A one-dimensional complex A₃BC with contact forces

The real line holds three bosons A of mass 2 and charge −1, one particle B of mass 1 and charge −1 and one particle C of mass 1 and charge 6. H = Σpᵢ²/2mᵢ + Σgᵢⱼδ(xᵢ − xⱼ) over ten pairs (ħ = 1), with the charges' products g(AA) = 1, g(AB) = 1, g(AC) = −6 and g(BC) = −6. Is A₃BC stable, and where is the bottom E of its spectrum?

Decimal bounds are rounded outwards (lower ones down, upper ones up). Percentages come from the printed bounds.

A pair of reduced mass μ has the cusp exp(−κ|x|), with κ = −μg: κ(AA) = −1 × 1 = −1, κ(AB) = −1 × 2/3 = −2/3, κ(AC) = 6 × 2/3 = 4 and κ(BC) = 6 × 1/2 = 3. So AC is bound at −½ × 4 × 6 = −12 and BC is bound at −½ × 3 × 6 = −9.

Hall–Post: the internal kinetic energy is the sum of the pairs' relative ones with weights (mᵢ + mⱼ)/8, and each weight divides that pair's energy. Dropping the AA and AB repulsion leaves E ≥ −3 × 12/(3/8) − 9/(1/4) = −132.

Barta: E is at least the least Hψ/ψ of any positive ψ. The product ψ of the ten cusps cancels every δ, and decays in each gap at the rate a = Σκ of the pairs spanning it. With vᵢ = −∂ᵢ ln ψ/mᵢ, the ten orderings up to reflection have
ordering | a | v | Hψ/ψ = −Σ½mv² | probability, rounded to sum to 1
AAABC | 4/3, 14/3, 10, 15 | −2/3, −5/3, −8/3, −5, 15 | −406/3 | 0.0068
AAACB | 4/3, 14/3, 10, 1 | −2/3, −5/3, −8/3, 9, 1 | −154/3 | 0.1028
AABAC | 4/3, 14/3, 25/3, 15 | −2/3, −5/3, −11/3, −10/3, 15 | −1202/9 | 0.0082
AABCA | 4/3, 14/3, 25/3, 4/3 | −2/3, −5/3, −11/3, 7, 2/3 | −314/9 | 0.0925
AACAB | 4/3, 14/3, 11/3, 1 | −2/3, −5/3, 1, 4/3, 1 | −6 | 0.2803
AACBA | 4/3, 14/3, 11/3, 4/3 | −2/3, −5/3, 1, 7/3, 2/3 | −62/9 | 0.2102
ABAAC | 4/3, 11/3, 25/3, 15 | −2/3, −7/3, −7/3, −10/3, 15 | −1190/9 | 0.0105
ABACA | 4/3, 11/3, 25/3, 4/3 | −2/3, −7/3, −7/3, 7, 2/3 | −302/9 | 0.1177
ACAAB | 4/3, 25/3, 11/3, 1 | −2/3, −7, 7/3, 4/3, 1 | −98/3 | 0.1570
BAAAC | 1, 11/3, 25/3, 15 | −1, −4/3, −7/3, −10/3, 15 | −394/3 | 0.0140
The least value, in AAABC, proves E ≥ −406/3 ≥ −135.3334. The probabilities go as 1/Πa, and averaging with their unrounded values gives E ≤ −208324/8027 ≤ −25.9529.

The v need not be a gradient. Squaring ∂ᵢ + mᵢvᵢ proves E ≥ −max Σ½mv² whenever the separation speeds of two neighbours, before and after their exchange, add up to at least −2g: −2 for AA, −2 for AB, 12 for AC and 12 for BC. The optimum rounds to this, with v reversed and negated in mirror images.
ordering | v | Σ½mv²
AAABC | 0, −0.5, −1.5, −4.34, 8.36 | 46.8626
AAACB | −0.93, −1.93, −2.93, 6.14, 5.44 | 46.8213
AABAC | 0, −0.79, −2.92, −2.08, 8.67 | 46.79815
AABCA | −1.4, −2.4, −4.96, 3.35, 4.6 | 46.79205
AACAB | −2.78, −3.78, 1.11, 4.04, 3.97 | 46.8349
AACBA | −2.78, −3.78, 1.47, 5.16, 3.23 | 46.84295
ABAAC | 0, −1.46, −1.33, −2.33, 8.78 | 46.8078
ABACA | −1.71, −3.57, −3.01, 3.74, 4.63 | 46.78735
ACAAB | −4.63, −3.86, 3.25, 2.25, 2.11 | 46.73775
BAAAC | 0, −0.46, −1.46, −2.46, 8.77 | 46.85125
In BAAAC, for instance, BA has −0.46 − 1.46 = −1.92 with ABAAC, AA has 2 × (−1) = −2 and AC has 11.23 + 0.77 = 12 with BAACA. Hence E ≥ −46.8626.

For an upper bound, let the rate in a gap depend freely on the two groups that it separates: a = 4.7 for A–A₂BC, 2.9 for B–A₃C, 11.2 for C–A₃B, 8.4 for A₂–ABC, 7.3 for AB–A₂C, 10.1 for AC–A₂B and 10.4 for BC–A₃.
ordering | probability | v | Σ½mv² | contacts Σga
AAABC | 0.0360 | −2.35, −1.85, −1, −0.8, 11.2 | 72.99 | 4.7 + 8.4 + 10.4 − 67.2 = −43.7
AAACB | 0.1392 | −2.35, −1.85, −1, 7.5, 2.9 | 42.28 | 4.7 + 8.4 − 62.4 − 17.4 = −66.7
AABAC | 0.0371 | −2.35, −1.85, −1.7, −0.55, 11.2 | 73.41 | 4.7 + 8.4 + 10.1 − 67.2 = −44
AABCA | 0.0884 | −2.35, −1.85, −1.7, 5.4, 2.35 | 30.49 | 4.7 + 8.4 − 60.6 − 28.2 = −75.7
AACAB | 0.1983 | −2.35, −1.85, 1.1, 2.2, 2.9 | 18.60 | 4.7 − 50.4 − 43.8 + 2.9 = −86.6
AACBA | 0.1224 | −2.35, −1.85, 1.1, 2.6, 2.35 | 18.45 | 4.7 − 50.4 − 43.8 + 4.7 = −84.8
ABAAC | 0.0427 | −2.35, −2.6, −1.4, −0.55, 11.2 | 73.89 | 4.7 + 7.3 + 10.1 − 67.2 = −45.1
ABACA | 0.1018 | −2.35, −2.6, −1.4, 5.4, 2.35 | 30.97 | 4.7 + 7.3 − 60.6 − 28.2 = −76.8
ACAAB | 0.1649 | −2.35, −5.4, 1.4, 2.2, 2.9 | 31.11 | −28.2 − 60.6 + 7.3 + 2.9 = −78.6
BAAAC | 0.0692 | −2.9, −2.2, −1.4, −0.55, 11.2 | 74.03 | 2.9 + 7.3 + 10.1 − 67.2 = −46.9
The unrounded entries give E ≤ −36.2431, and sums of 3, 8 and 24 such functions, with identical particles told apart and then symmetrized, give −37.6558, −38.4983 and −38.7735 (3.2 s).

Against E ≤ −38.7735, relative gaps are 240% for Hall–Post, 249% for Barta and 21% for the unrounded v, whose bound is −46.8140 (30 ms). Dropping the AA repulsion lowers that to −52.487. Dropping the AB repulsion lowers that to −51.448.

The same bound on the fragments gives thresholds of at least −39.1205 for B + A₃C, at least −34.3280 for A + A₂BC, at least −25.6036 for AB + A₂C, at least −21.4491 for A₂ + ABC, −12 for AC + A₂B, −9 for BC + A₃ and 0 for C + A₃B. The upper bound is not below the value for B + A₃C, so stability is left open.